A renormalized lower bound for the spin-½ XX chain with a field along z

Each site n ∈ ℤ has a spin Sₙ of length ½ (ħ = 1), and

H = Σₙ [SˣₙSˣₙ₊₁ + SʸₙSʸₙ₊₁ − 0.75 Sᶻₙ].

Bound the ground-state energy per site, e, by consistent marginals that a matrix-product tensor compresses.

Bounds are rounded outwards (lower ones down, upper ones up). Gaps come from the printed numbers.

Turning every second spin by π about z makes the summand −SˣₙSˣₙ₊₁ − SʸₙSʸₙ₊₁ − 0.75 Sᶻₙ, and all below is in that frame. Take the matrix-product state with A(↑) = [[8, 2], [−2, 6]] and A(↓) = [[−4, 3], [−3, 1]]. On the entries 11, 12, 22 of a symmetric M, its transfer map M → ΣAMAᵀ is [[80, 8, 13], [−4, 31, 15], [13, −30, 37]], with leading eigenvalue 83.62. Contracting with the left and right fixed points [[0.783, −0.002], [−0.002, 0.217]] and [[0.783, 0.002], [0.002, 0.217]] (shown rounded) gives ⟨SˣₙSˣₙ₊₁⟩ = 0.1222, ⟨SʸₙSʸₙ₊₁⟩ = 0.0877 and ⟨Sᶻₙ⟩ = 0.2677, so e ≤ −0.4106. Bond dimension χ = 48 gives e ≤ −0.41300. The best product state found has −0.39063, which puts the correlation energy at about 0.02237. Gaps to −0.41300, in brackets below, are fractions of that.

Minimizing the energy over density matrices of a window whose left and right marginals agree gives e ≥ −0.50001 on 2 sites (389%), −0.459 on 3 (206%), −0.438 on 4 (112%), −0.42501 on 5 (54%), −0.4195 on 6 (29%), −0.4186 on 7 (25%) and −0.4185 on 8 (25%), the last in 13 s.

Beyond six sites, keep only ω = (1⊗W⊗1)ρ(1⊗W⊗1)ᵀ, of side 4χ², where W sends the inner spins to the product of their matrices: ↑↑ → [[60, 28], [−28, 32]], ↑↓ → [[−38, 26], [−10, 0]], ↓↑ → [[−38, 10], [−26, 0]], ↓↓ → [[7, −9], [9, −8]], and so on. If R and L multiply in one more spin's matrix on the right and on the left, the next length's ω′ ⪰ 0 has tr_right ω′ = (1⊗R)ω(1⊗R)ᵀ and tr_left ω′ = (L⊗1)ω(L⊗1)ᵀ. The state is also averaged over the rotation by π about z, which the six-site ρ must respect. The true state meets all these conditions whatever the tensor, so each entry below is a lower bound on e. A column ends when it stalls, closes the gap or reaches a preset length.

sites | side of ρ | the tensor above | a χ = 3 tensor with energy −0.41227 | a χ = 4 tensor with energy −0.41271
8 | 256 | −0.4185 (25%), 0.09 s | −0.4185 (25%), 0.3 s | −0.4185 (25%), 2 s
12 | 4096 | −0.4156 (12%), 0.2 s | −0.4153 (10%), 0.8 s | −0.4153 (10%), 10 s
16 | 65536 | −0.4151 (9.4%), 0.2 s | −0.4143 (5.8%), 2 s | −0.4143 (5.8%), 20 s
24 | 2²⁴ | −0.4149 (8.5%), 0.5 s | −0.41373 (3.3%), 4 s | −0.41357 (2.5%), 43 s
32 | 2³² | −0.4149 (8.5%), 0.7 s | −0.41361 (2.7%), 4 s | not run

Compression leaves a gap of 0.00057 at best in this table, 9.6 times smaller than the 0.00550 of eight full sites. A random χ = 2 tensor gives −0.4182 (23%) on 12 sites. Altogether −0.41357 ≤ e ≤ −0.41300. The lower bound comes from the table's entry for 24 sites and χ = 4, and the upper from the state with χ = 48, by separate certificates that are not printed.

uncertified mean, in the turned frame | optimum on 24 sites, χ = 4 | a trial state of large χ
SˣₙSˣₙ₊₁ | 0.1061 | 0.1055
SʸₙSʸₙ₊₁ | 0.1061 | 0.1050
Sᶻₙ | 0.2685 | 0.2700